Quantum bond vibrations in the dication of planar [12]annulene, C₁₂H₁₂²⁺

In a Su–Schrieffer–Heeger model without Coulomb terms, 10 π electrons in all, each of spin ½, move on 12 carbon atoms, bonded along 1–2–3–4–5–6–7–8–9–10–11–12–1. The one-electron matrix h has −t on each of the 12 bonds, and each t is the coordinate of its own untruncated oscillator, with the potential (t − 1)²/κ and the quantum ω. In units of an unstrained bond's hopping, κ = 0.8 and ω = 0.1. Enclose the ground energy E, counted from the free oscillators' zero-point energy.

Bounds are rounded outwards (lower ones down, upper ones up), and both terms of a bond's energy are rounded so as to lower it. The tables' gaps come from the printed numbers.

At t = 1, det(x + h) = x²(x − 1)²(x + 1)²(x − 2)(x + 2)(x² − 3)². The occupied Hückel levels are −2.000, −1.732, −1.732, −1.000, −1.000, which give −14.928. A Lewis structure that doubles 1–12, 2–3, 4–5, 6–7, 8–9, at t = 1.8, gives E ≤ −5·2.8 = −14.

At any geometry the electrons' energy is at least −tr|X| − 2μ, with X = h − μ, and tr|X| ≤ tr(A + XA⁻¹X)/2 for every matrix A > 0. That is quadratic in the t's, so H lies above a set of softened harmonic oscillators. For μ = 0 and a diagonal A, each atom adds −A/2. A bond gains −ct², with c the mean of 1/A on its two atoms, and its ground energy is −c/(1 − κc) + (ω/2)(√(1 − κc) − 1).
A = 2.2, as in McClelland's bound, gives E ≥ −12·1.1 − 12(0.7143 + 0.0102) = −21.894.

From above, relaxing the bonds to t = 1 + κp, with p the bond order, moves the levels to −3.00, −2.59, −2.59, −1.50, −1.50, at an elastic cost of 3.714. From the unrounded levels, that determinant gives E ≤ −18.642, and mixing in states with one phonon and one electron–hole pair gives E ≤ −18.690 (20 ms). The unrounded levels' HOMO–LUMO gap goes from 1.000 to 1.498. The tables give upper minus lower bound relative to the upper bound's gain over Hückel, here 3.762. The choice A = |X|, with μ at the Fermi level, makes the inequality exact at one geometry. At the relaxed one its diagonal is 1.99, 1.99, 1.99, 1.99, 1.99, 1.99, 1.99, 1.99, 1.99, 1.99, 1.99, 1.99. The first row is worked above, and each later bound is a separate certificate with a full matrix A.
A | E ≥ | gap
a number | −21.894 | 85%
|X| with every t ≈ 1.50 | −18.857 | 4.4%
|X| at the relaxed geometry | −18.857 | 4.4%
optimized (40 ms) | −18.852 | 4.3%

At the relaxed geometry the comparison potential touches the true one and is convex, so for classical nuclei that geometry is the global minimum (to 10⁻⁶ in energy). The optimized A leaves frequencies of 0.51, 0.54, 0.54, 0.60, 0.60, 0.67, 0.67, 0.73, 0.73, 0.77, 0.77, 0.79 times ω. Against the determinant it loses 0.210, 2.2% of that in the potential's minimum and 97.8% in zero-point energy, while the phonon admixture gains 0.048. Uncertified:
bonds | Hückel p | relaxed t | mean t in the lower bound
1–2, 1–12, 2–3, 3–4, 4–5, 5–6, 6–7, 7–8 and 4 more | 0.62 | 1.50 | 1.49

one change | range of relaxed t | E ≥, relaxed A | E ≥, optimized A | E ≤ | gap
ω = 0.03 | as above | −18.707 | −18.707 | −18.657 | 1.3%
ω = 0.3 | as above | −19.286 | −19.246 | −18.773 | 12%
ω = 0.5 | as above | −19.714 | −19.617 | −18.841 | 20%
ω = 1 | as above | −20.785 | −20.473 | −18.975 | 37%
κ = 0.1 | 1.06 | −15.424 | −15.424 | −15.400 | 5.1%
κ = 0.2 | 1.12 | −15.918 | −15.918 | −15.872 | 4.9%
κ = 0.3 | 1.19 | −16.410 | −16.409 | −16.343 | 4.7%
κ = 1.2 | 1.75 | −20.819 | −20.799 | −20.561 | 4.2%
κ = 1.5 | 1.93 | unstable | −22.271 | −21.963 | 4.4%